Casimir bounds for Cu₈Ni₈ as a sawtooth ring of 8 triangles

Sites 1, 3, 5, 7, 9, 11, 13, 15 are Cu²⁺ (s = 1/2); sites 2, 4, 6, 8, 10, 12, 14, 16 are Ni²⁺ (s = 1). H = Σ J Sᵢ·Sⱼ over 24 bonds (model values, cm⁻¹):
J = 40 on 1–3, 1–15, 3–5, 5–7, 7–9, 9–11, 11–13, 13–15
J = 20 on 1–2, 1–16, 2–3, 3–4, 4–5, 5–6, 6–7, 7–8, 8–9, 9–10, 10–11, 11–12, 12–13, 13–14, 14–15, 15–16
Bound E₀, the lowest of its 1,679,616 energies, by splitting H into solvable pieces.

Bounds are rounded outwards (lower ones down, upper ones up). Gaps, the slack and its shares come from the printed numbers.

If H is a sum of pieces, E₀ is at least the sum of their lowest eigenvalues. S(A) sums the spins on the sites A, so S(A)² = Σ s(s+1) + 2Σ Sᵢ·Sⱼ. Two such spins of sizes a and b, coupled to c (written a ⊗ b → c), have S(A)·S(B) = [c(c+1) − a(a+1) − b(b+1)]/2. Images are under the 16 symmetries generated by (2 16)(3 15)(4 14)(5 13)(6 12)(7 11)(8 10) and (1 3)(4 16)(5 15)(6 14)(7 13)(8 12)(9 11).

Minimizing each bond, E₀ ≥ −16×20×(1/2)×(1 + 1) − 8×40×(1/2)×(1/2 + 1) = −560. That would need S₁·S(2,3,15,16) = −2×1 − 2×0.75 = −3.5, below its minimum −2.

A star is a site with some of its neighbours. A linear program shares the couplings among stars:
  20 S₁·S(2,3,15,16) ≥ −20×(1/2)×(3 + 1) = −40 [8 images]
Pairs in several pieces get their full J: 2×20 = 40 on 1–3 (and pairs equivalent by symmetry). So E₀ ≥ −8×40 = −320. Triangles such as S(1,2,3)² gain nothing.

S(A)², S(B)² and S(A)·S(B) commute, so mixed pieces are solvable too, bonded or not:
  20 S₂·S(1,3) + 20 S(1,3)² is least at 1 ⊗ 1 → 0: 20×(−2) + 20×2 = 0 [8 images]
Subtract the squares' s(s+1) terms, 320×0.75 = 240. So E₀ ≥ −240.

Any state's mean energy bounds E₀ from above. A collinear state with 3, 7, 11, 15 down frustrates 1–2, 1–16, 4–5, 5–6, 8–9, 9–10, 12–13, 13–14 and gives −16×10 + 8×10 = −80. In a coupled state Sᵢ acts as gᵢS(A) (projection theorem), with g = 1 at first. Joining A to B adds the energy K times the product S(A)·S(B), where K = Σ J gᵢgⱼ over the bonds between them:
  S₁₁ with S₁₂, 1/2 ⊗ 1 → 1/2: product (0.75 − 0.75 − 2)/2 = −1, K = 20, energy −20; g scales by (0.75 − 1)/0.75 = −1/3 and 4/3.
  S₃ with S₄, 1/2 ⊗ 1 → 1/2: product (0.75 − 0.75 − 2)/2 = −1, K = 20, energy −20; g scales by (0.75 − 1)/0.75 = −1/3 and 4/3.
  S(11,12) with S₁₄, 1/2 ⊗ 1 → 3/2: product (3.75 − 0.75 − 2)/2 = 0.5, K = 0, energy 0; g scales by (0.75 + 0.5)/3.75 = 1/3 and 2/3.
  S₇ with S₈, 1/2 ⊗ 1 → 1/2: product (0.75 − 0.75 − 2)/2 = −1, K = 20, energy −20; g scales by (0.75 − 1)/0.75 = −1/3 and 4/3.
  S(11,12,14) with S₁₃, 3/2 ⊗ 1/2 → 1: product (2 − 3.75 − 0.75)/2 = −1.25, K = 40×(−1/9) + 20×(4/9) + 20×(2/3) = 160/9, energy −200/9; g scales by (3.75 − 1.25)/2 = 5/4 and −1/4.
  S(7,8) with S₁₀, 1/2 ⊗ 1 → 3/2: product (3.75 − 0.75 − 2)/2 = 0.5, K = 0, energy 0; g scales by (0.75 + 0.5)/3.75 = 1/3 and 2/3.
  S₁₅ with S₁₆, 1/2 ⊗ 1 → 1/2: product (0.75 − 0.75 − 2)/2 = −1, K = 20, energy −20; g scales by (0.75 − 1)/0.75 = −1/3 and 4/3.
  S₂ with S(15,16), 1 ⊗ 1/2 → 3/2: product (3.75 − 2 − 0.75)/2 = 0.5, K = 0, energy 0; g scales by (2 + 0.5)/3.75 = 2/3 and 1/3.
  S(3,4) with S₆, 1/2 ⊗ 1 → 3/2: product (3.75 − 0.75 − 2)/2 = 0.5, K = 0, energy 0; g scales by (0.75 + 0.5)/3.75 = 1/3 and 2/3.
  S(7,8,10) with S₉, 3/2 ⊗ 1/2 → 1: product (2 − 3.75 − 0.75)/2 = −1.25, K = 40×(−1/9) + 20×(4/9) + 20×(2/3) = 160/9, energy −200/9; g scales by (3.75 − 1.25)/2 = 5/4 and −1/4.
  S(3,4,6) with S₅, 3/2 ⊗ 1/2 → 1: product (2 − 3.75 − 0.75)/2 = −1.25, K = 40×(−1/9) + 20×(4/9) + 20×(2/3) = 160/9, energy −200/9; g scales by (3.75 − 1.25)/2 = 5/4 and −1/4.
  S(3,4,5,6) with S(7,8,9,10), 1 ⊗ 1 → 2: product (6 − 2 − 2)/2 = 1, K = 40×(−1/4)×(−5/36) + 20×(−5/36)×(5/6) = −25/27, energy −25/27; g scales by 1/2 and 1/2.
  S₁ with S(2,15,16), 1/2 ⊗ 3/2 → 1: product (2 − 0.75 − 3.75)/2 = −1.25, K = 20×(2/3) + 40×(−1/9) + 20×(4/9) = 160/9, energy −200/9; g scales by (0.75 − 1.25)/2 = −1/4 and 5/4.
  S(1,2,15,16) with S(11,12,13,14), 1 ⊗ 1 → 2: product (6 − 2 − 2)/2 = 1, K = 40×(−1/4)×(−5/36) + 20×(−5/36)×(5/6) = −25/27, energy −25/27; g scales by 1/2 and 1/2.
  S(1,2,11…16) with S(3…10), 2 ⊗ 2 → 4: product (20 − 6 − 6)/2 = 4, K = 2×40×(−1/8)×(−5/72) + 2×20×(−5/72)×(5/12) = −25/54, energy −50/27.
So E₀ ≤ −4×20 − 4×200/9 − 2×25/27 − 50/27 = −4660/27, with S = 4.

method | certified E₀ | relative gap to −198.71
24 bonds | ≥ −560.00 | 182%
+ 96 stars | ≥ −320.00 | 61%
+ 8 triangles | ≥ −320.00 | 61%
8 pieces as above | ≥ −240.00 | 21%
SDP, ⟨O†O⟩ ≥ 0 for O linear in the spins (12 moments, <0.1 s) | ≥ −320.01 | 61%
SDP, O quadratic (454 moments, 0.6 s) | ≥ −215.38 | 8.4%
collinear | ≤ −80.00 | 60%
coupled | ≤ −172.59 | 13%
matrix-product state (80 multiplets kept, S = 4, 3 s) | ≤ −198.71 | 0

Uncertified ⟨Sᵢ·Sⱼ⟩, averaged over images, in the matrix-product state (coupled state in brackets): −0.547 (−0.626) on 1–2, −0.074 (0.087) on 1–3. The last split's slack, −198.71 + 240 = 41.29, divides among its pieces by how far their means in that state (from unrounded correlations) exceed their minima:
piece | mean | minimum | share with images
20 S₂·S(1,3) + 20 S(1,3)² | 5.16 | 0 | 100%